Stability against breakup of charges (+6, −2, −1, −3) of masses (3, 3, 1.5, 1)

Four point charges move in continuous three-dimensional space, with H = Σ pᵢ²/2mᵢ + Σᵢ<ⱼ qᵢqⱼ/rᵢⱼ and ħ = 1. Particles 1 to 4 have charges +6, −2, −1, −3 and masses 3, 3, 1.5, 1. E is the bottom of the spectrum, at zero total momentum. Labels such as 12 name groups of particles. Is there a bound state, and by how much?

All bounds are rounded outwards (lower ones down, upper ones up). Percentages come from the printed numbers and, except the first trial function's, are rounded down.

By the HVZ theorem the continuum starts at the lowest breakup into two fragments. A trial energy proves binding only against lower bounds on those. A fragment with no attraction counts as 0, and a pair with attraction −g/r and ν = 1/mᵢ + 1/mⱼ has −g²/(2ν). Triples are bounded below by a verified local energy (Barta) or by their pairs. Upper bounds come from Gaussians or from their own breakups. Rounded outwards:
12: g = 12, ν = 2/3, energy −108
13: g = 6, ν = 1, energy −18
14: g = 18, ν = 4/3, energy −121.5
123: [−117.913, −117.691], at least 8.9% below its pair 12
124: [−179.263, −178.508], at least 46% below its pair 14
134: [−127.330, −127.063], at least 4.5% below its pair 14

The breakups are:
fragments | their charges | energy
124 + 3 | +1, −1 | [−179.263, −178.508]
134 + 2 | +2, −2 | [−127.330, −127.063]
14 + 23 | +3, −3 | −121.5
123 + 4 | +3, −3 | [−117.913, −117.691]
12 + 34 | +4, −4 | −108
13 + 24 | +5, −5 | −18
234 + 1 | −6, +6 | 0
The lowest is 124 + 3. If the lowest breakup has oppositely charged fragments, their 1/r tail binds them. Here every breakup is of that type. So the system is bound whatever a trial function gives.

A first trial function is exp(−Σ aᵢⱼrᵢⱼ²), with a₁₂ = 77, a₁₃ = 0.31, a₁₄ = 33 and the rest zero. Its kinetic energy is (3/2)Σaν ≈ (3/2)(77 × 2/3 + 0.31 × 1 + 33 × 4/3) ≈ 143.5. Each ⟨1/r⟩ is √(8/(πΩ)), where Ω is the pair's resistance in a network of conductances aᵢⱼ: Ω₁₂ = 0.01299, Ω₁₃ = 3.226, Ω₁₄ = 0.03030, Ω₂₃ = 3.239, Ω₂₄ = 0.04329, Ω₃₄ = 3.256. The potential energy is −12 × 14.00 − 6 × 0.8885 − 18 × 9.167 + 2 × 0.8867 + 6 × 7.670 + 3 × 0.8844 ≈ −287.9. The total, about −144.4, is 19% short of −179.263.

Sums of such Gaussians, with every aᵢⱼ locally optimized as a random search adds terms, under a growing cap on their widths, give in ball arithmetic the upper bounds U. Margins are relative, and rounded down.
Gaussians | U | margin below −179.263 | below −178.508 (no proof) | seconds
1 | −146.0 | −18.6% | −18.3% | 0.02
3 | −171.6 | −4.28% | −3.87% | 0.06
8 | −178.0 | −0.705% | −0.285% | 0.2
20 | −178.991 | −0.152% | 0.270% | 0.9
60 | −179.230 | −0.0185% | 0.404% | 2.4
200 | −179.258 | −0.00279% | 0.420% | 10

The system is bound, as argued above. But U doesn't get below −179.263, so no least binding energy is proved. A separate splitting of H into triples gives E ≥ −180.56, so the binding energy is at most 2.06.

In the last trial state (⟨1/r⟩ is rounded so as to raise the energy, and ⟨r⟩ is uncertified):
pairs | qᵢqⱼ | ⟨1/r⟩ | ⟨r⟩ | ⟨r⟩ of the pair alone
12 | −12 | 16.445 | 0.0938 | 0.0833
13 | −6 | 1.5859 | 1.01 | 0.250
14 | −18 | 11.615 | 0.133 | 0.111
23 | +2 | 1.5568 | 1.01 | –
24 | +6 | 8.2954 | 0.162 | –
34 | +3 | 1.5116 | 1.02 | –